Frustrating spins 1 and 3/2 on a pair of butterflies linked at the bodies

Sites 1, 2, 5, 6 have spin s = 1; sites 3, 4, 7, 8 have spin s = 3/2. H = Σ J Sᵢ·Sⱼ over 12 bonds:
J = 1 on 1–3, 1–4, 1–5, 2–3, 2–4, 2–6, 5–7, 5–8, 6–7, 6–8
J = x on 1–2, 5–6
As x rises from 0, bound the first point x* at which the ground state's total spin changes.

Bounds are rounded outwards (lower ones down, upper ones up), and the intercepts and slopes of the states' lines are rounded up.

Write H = A + xB. For x ≤ 0, Lieb–Mattis applies to the sublattices {1,2,7,8} and {3,4,5,6}, of spins 2×1 + 2×3/2 = 5 and 2×3/2 + 2×1 = 5, so S = 0. Let E be the lowest energy with S = 0, and F that of the other 10 sectors. Certified diagonalization (0.6 s) gives, at x = 0:
S | multiplets | energy ≥ | slope ⟨B⟩ ≤
0 | 168 | −17.558 | 1.956
1 | 451 | −17.322 | 1.956
2 | 601 | −16.784 | 1.954
3 | 598 | −15.659 | 1.938
The 7 sectors left out have energy ≥ −13.763.

Split B into solvable pieces:
  S₁·S₂ ≥ −1×(1 + 1) = −2; likewise S₅·S₆
So B ≥ −2×2 = −4. By Weyl, F ≥ −17.322 − 4x while E's state at x = 0 gives E ≤ −17.557 + 1.956x, so x* ≥ 0.235/5.956 ≥ 0.0394.

E and F are concave, so they lie above their chords and below their states' lines ⟨A⟩ + x⟨B⟩. The spin holds while one of E's lines is under F's chords, and has changed once one of F's lines is under E's chords.
x = 2: E ≥ −14.122 with line −15.354 + 0.617x, and F ≥ −13.94 (S = 1) with line −14.809 + 0.435x.
  −17.557 + 1.956x minus F's chord is −0.235 at 0 and 0.295 at 2, so x* ≥ 2×0.235/0.53 ≥ 0.88.
x = 1: E ≥ −15.638 with line −17.495 + 1.859x, and F ≥ −15.403 (S = 1) with line −17.255 + 1.853x.
  [0, 1] is safe: at worst, where two of E's lines meet at 0.062/0.097, −16.306 < −16.096.
  −17.495 + 1.859x minus F's chord is −0.233 at 1 and 0.163 at 2, so x* ≥ 1 + 1×0.233/0.396 ≥ 1.58.
x = 1.5: E ≥ −14.751 with line −17.21 + 1.64x, and F ≥ −14.524 (S = 1) with line −16.936 + 1.609x.
  [1.5, 2] is safe: at worst, where two of E's lines meet at 1.856/1.023, −14.234 < −14.157.

So S = 0 for every x up to 2, and x* is larger, if it exists. Classical spins start to cant near 1.50. Further diagonalization finds a ground state with S = 0 at x = 3, 5 and 10.